Classical Heisenberg spins on the centred rectangular lattice, with J₁, J₄ and J₅

The infinite centred rectangular lattice consists of the integer points (x, y) with x + y even, with metric R² = x² + 2y². Each site has a classical unit vector S in three dimensions, and H = Σ J Sᵢ·Sⱼ, counting each pair once, with couplings labelled by symmetry class.

class | R² | example | pairs per site
1 | 3 | (0,0) to (1,1) | 2
4 | 11 | (0,0) to (3,1) | 2
5 | 12 | (0,0) to (2,2) | 2

Bound the ground-state energy per site, E₀, for (J₁, J₄, J₅) = (4, −1, −1), (3, 1, 2), (−2, 1, 2) and (2, 1, 1).

Decimal bounds are rounded outwards (lower ones down, upper ones up). The field that saturates the spins is rounded up, and gaps come from the printed bounds.

The Luttinger–Tisza method relaxes |S| = 1 on every site to ⟨|S|²⟩ = 1 on average. The energy is then a quadratic form in Fourier modes, so E₀ ≥ min λ(k), where λ is Λ = ½ Σ J e^(ik·r), summed over the separations r. Here k·r = ux + vy.
Λ = 2J₁ cos u cos v + 2J₄ cos 3u cos v + 2J₅ cos 2u cos 2v

Symmetric points of the zone give:
k₁ = (0°, 0°): 2J₁ + 2J₄ + 2J₅
k₂ = (90°, 90°): 2J₅
k₃ = (0°, 180°): 2J₅ − 2J₁ − 2J₄

For (4, −1, −1), in terms of each class's mean C = ⟨Sᵢ·Sⱼ⟩, the energy per site is E = 8C₁ − 2C₄ − 2C₅ ≥ −12. A squared sum of the spins a, b, c, … of a cluster is never negative, and averaging it over the cluster's symmetry images constrains these means. Brackets give the classes of its pairs. Elaborate squares can do better than simple ones, but are listed only where they match the best bound from λ.
On the triangle a (1,−1), b (0,0), c (3,1) [ab in class 1; bc in 4; ac in 5], ⟨|2a + b − c|²⟩ = 6 + 4C₁ − 2C₄ − 4C₅, so L₁ = 3 + 2C₁ − C₄ − 2C₅ ≥ 0.
On the straight row a (0,0), b (1,1), c (2,2) [ab, bc in 1; ac in 5], ⟨|a + 2b + c|²⟩ = 6 + 8C₁ + 2C₅, so L₂ = 3 + 4C₁ + C₅ ≥ 0.
On the sites of L₁, L₃ = ⟨|a + b − c|²⟩ = 3 + 2C₁ − 2C₄ − 2C₅ ≥ 0. So E + 42/5 = (6/5)L₁ + (6/5)L₂ + (2/5)L₃ ≥ 0.
In floating point, λ = 4, −2, −8 at the symmetric points. A numerical search suggests the line k = (q, 180°). Along it, with t = cos q, λ = 8t³ − 4t² − 14t + 2, which is least at t = 0.9484. The least found is −8.0510, at k = (18.5°, 180°). A grid of N steps along each reciprocal period misses at most B(2π/N)²/8, where B sums bounds on Λ's second derivatives in those phases. With B = 26, the grids N = 8, 64, 8192 (refined only where needed, in interval arithmetic) have the least λ = −8, −8.049675, −8.0510, and so prove E₀ ≥ −10.1, −8.081, −8.0511.
Coplanar spins at azimuth k·r on the site at r, with k = (18.5°, 180°), all at polar angle 90° (as whenever none is given), have C = (−0.94832, −0.56641, 0.79864) and E ≤ −8.0510. So −8.0511 ≤ E₀ ≤ −8.0510. Relative to the size of the upper bound, the gaps were 49% (bonds), 4.3% (squares) and 0.0012% (Luttinger–Tisza, all from the grid and rounding). The lower bound used only ⟨|S|²⟩ = 1, so it holds for every mode. The uniform mode has eigenvalue 4, so at magnetization M, E ≥ −8.0511 + 12.0511M², and a field h ≥ 24.11, which adds −hM, saturates the spins.

For (3, 1, 2), E = 6C₁ + 2C₄ + 4C₅ ≥ −12.
On the sites of L₂, L₄ = ⟨|a + b + c|²⟩ = 3 + 4C₁ + 2C₅ ≥ 0.
On the sites of L₁, L₅ = ⟨|a + b + c|²⟩ = 3 + 2C₁ + 2C₄ + 2C₅ ≥ 0. So E + 6 = L₄ + L₅ ≥ 0.
Here λ = 12, 4, −4 at the symmetric points. A numerical search suggests the line k = (0, q). Along it, with t = cos q, λ = 8t² + 8t − 4, which is least at t = −1/2, where it is −6. The least found is −6, at k = (0°, 120°).
Coplanar spins with k = (0°, 120°) have C = (−1/2, −1/2, −1/2) and E = −6. So E₀ = −6. The gaps were 100% (bonds) and 0 (squares).

For (−2, 1, 2), E = −4C₁ + 2C₄ + 4C₅ ≥ −10.
On the sites of L₂, L₆ = ⟨|a − b + c|²⟩ = 3 − 4C₁ + 2C₅ ≥ 0.
On the sites of L₁, ⟨|a + b + 2c|²⟩ = 6 + 2C₁ + 4C₄ + 4C₅, so L₇ = 3 + C₁ + 2C₄ + 2C₅ ≥ 0. So E + 32/5 = (6/5)L₆ + (4/5)L₇ + (2/5)(1 + C₄) ≥ 0.
Here λ = 2, 4, 6 at the symmetric points. A numerical search suggests the line k = (q, 0). Along it, with t = cos q, λ = 8t³ + 8t² − 10t − 4, which is least at t = 0.3931. The least found is −6.2088, at k = (66.8°, 0°). With B = 30, the grids N = 8, 64, 8192 have the least λ = −5.1213, −6.2069, −6.2088, and so prove E₀ ≥ −7.5, −6.244, −6.2089.
Coplanar spins with k = (66.8°, 0°) have C = (0.39394, −0.93728, −0.68962) and E ≤ −6.2088. So −6.2089 ≤ E₀ ≤ −6.2088. The gaps were 61% (bonds), 3.1% (squares) and 0.0016% (Luttinger–Tisza, all from the grid and rounding).

For (2, 1, 1), E = 4C₁ + 2C₄ + 2C₅ ≥ −8.
On the sites of L₂, L₈ = ⟨|2a + 3b + 2c|²⟩ = 17 + 24C₁ + 8C₅ ≥ 0.
On the sites of L₁, L₉ = ⟨|2a + 3b + 2c|²⟩ = 17 + 12C₁ + 12C₄ + 8C₅ ≥ 0. So E + 17/4 = (1/12)L₈ + (1/6)L₉ ≥ 0.
Here λ = 8, 2, −4 at the symmetric points. A numerical search suggests the line k = (0, q). Along it, with t = cos q, λ = 4t² + 6t − 2, which is least at t = −3/4, where it is −17/4. The least found is −17/4, at k = (0°, 138.6°).
Coplanar spins with k = (0°, 138.6°) have C = (−0.75011107, −0.75011107, 0.12533323) and E ≤ −4.2499. So −17/4 ≤ E₀ ≤ −4.2499. The gaps were 88% (bonds) and 0.0024% (squares, at the level of rounding).